A particle in a wavy disc with the harmonics 2, 3 and 5

A hard wall follows (ρ cos t, ρ sin t), with ρ = 1 − 0.1 cos 2t + 0.1 cos 3t + 0.05 cos 5t. Bound the lowest eigenvalue λ of the continuum −∇² inside.

Bounds, including those on the sums u and v, are rounded outwards (lower ones down, upper ones up). Percentages come from the printed bounds.

The area is 1.01125π, so Faber–Krahn gives λ ≥ 5.718. In polar coordinates, these two sums solve −∇²ψ = k²ψ exactly, for k = 2.4 and 2.56:

u = J₀(2.4r) − 0.3 J₂(2.4r) cos 2θ + 0.66 J₃(2.4r) cos 3θ + 0.03 J₄(2.4r) cos 4θ + 4.4 J₅(2.4r) cos 5θ
v = J₀(2.56r) + 0.1 J₁(2.56r) cos θ − 0.37 J₂(2.56r) cos 2θ + 0.67 J₃(2.56r) cos 3θ + 0.05 J₄(2.56r) cos 4θ + 3.2 J₅(2.56r) cos 5θ

Along the part of the wall that symmetry doesn't repeat, with each term rounded to four decimals and left out if that gives zero:

t | r | u on the wall | v on the wall
0° | 1.050 | −0.0583 − 0.1346 + 0.1454 + 0.0023 + 0.0889 = 0.0437 | −0.1371 + 0.0445 − 0.1733 + 0.1687 + 0.0047 + 0.0860 = −0.0065
15° | 0.997 | 0.0062 − 0.1117 + 0.0919 + 0.0010 + 0.0183 = 0.0057 | −0.0741 + 0.0467 − 0.1452 + 0.1073 + 0.0020 + 0.0177 = −0.0456
30° | 0.907 | 0.1237 − 0.0585 − 0.0007 − 0.0396 = 0.0249 | 0.0442 + 0.0464 − 0.0773 − 0.0014 − 0.0387 = −0.0268
45° | 0.894 | 0.1409 − 0.0714 − 0.0013 − 0.0303 = 0.0379 | 0.0618 + 0.0383 − 0.0843 − 0.0027 − 0.0296 = −0.0165
60° | 0.975 | 0.0341 + 0.0631 − 0.1235 − 0.0009 + 0.0319 = 0.0047 | −0.0464 + 0.0249 + 0.0824 − 0.1446 − 0.0018 + 0.0310 = −0.0545
75° | 1.064 | −0.0749 + 0.1178 − 0.1058 + 0.0012 + 0.0912 = 0.0295 | −0.1531 + 0.0112 + 0.1512 − 0.1225 + 0.0024 + 0.0880 = −0.0228
90° | 1.100 | −0.1154 + 0.1390 + 0.0026 = 0.0262 | −0.1915 + 0.1771 + 0.0054 = −0.0090
105° | 1.109 | −0.1253 + 0.1210 + 0.1152 + 0.0014 − 0.1093 = 0.0030 | −0.2008 − 0.0103 + 0.1539 + 0.1326 + 0.0028 − 0.1052 = −0.0270
120° | 1.125 | −0.1424 + 0.0704 + 0.1677 − 0.0014 − 0.0603 = 0.0340 | −0.2167 − 0.0191 + 0.0892 + 0.1926 − 0.0029 − 0.0579 = −0.0148
135° | 1.106 | −0.1221 + 0.1146 − 0.0027 + 0.0791 = 0.0689 | −0.1978 − 0.0282 + 0.1320 − 0.0055 + 0.0761 = −0.0234
150° | 0.993 | 0.0109 − 0.0643 − 0.0009 + 0.0600 = 0.0057 | −0.0695 − 0.0421 − 0.0836 − 0.0020 + 0.0583 = −0.1389
165° | 0.830 | 0.2289 − 0.0912 − 0.0595 + 0.0005 − 0.0079 = 0.0708 | 0.1529 − 0.0546 − 0.1217 − 0.0707 + 0.0011 − 0.0077 = −0.1007
180° | 0.750 | 0.3400 − 0.0918 − 0.0652 + 0.0007 − 0.0189 = 0.1648 | 0.2702 − 0.0581 − 0.1238 − 0.0780 + 0.0015 − 0.0186 = −0.0068

A fine grid with a bound on the second derivative proves u ≥ 0.0012 and v ≤ −0.0056 on the whole wall. As v(0) = 1, a nodal domain of v lies inside, so λ ≤ 2.56² = 6.5536. If u were negative somewhere inside, that nodal domain would have the level 2.4², and so by Faber–Krahn an area of at least 1.004π. For r ≤ 0.1, |Jₘ(x)| ≤ (x/2)ᵐ/m! gives u ≥ J₀(0.24) − 0.003 > 0. The remaining area 1.00125π is too small. So u is positive, and by Barta λ ≥ 2.4² = 5.76. Linear programs for the coefficients, which must leave a margin for the gaps in the grid, give:

highest order | lower | upper | gap/upper | time
0 | 4.5 | 10.3 | 56% | 0.2 s
1 | 4.77 | 8.43 | 43% | 0.3 s
2 | 4.77 | 7.47 | 36% | 0.4 s
4 | 5.24 | 7.00 | 25% | 0.4 s
7 | 5.84 | 6.43 | 9.2% | 0.6 s
11 | 5.99 | 6.27 | 4.5% | 0.8 s
17 | 6.06 | 6.19 | 2.1% | 1.1 s

The best lower bound, 6.06, beats Faber–Krahn by 6.0%.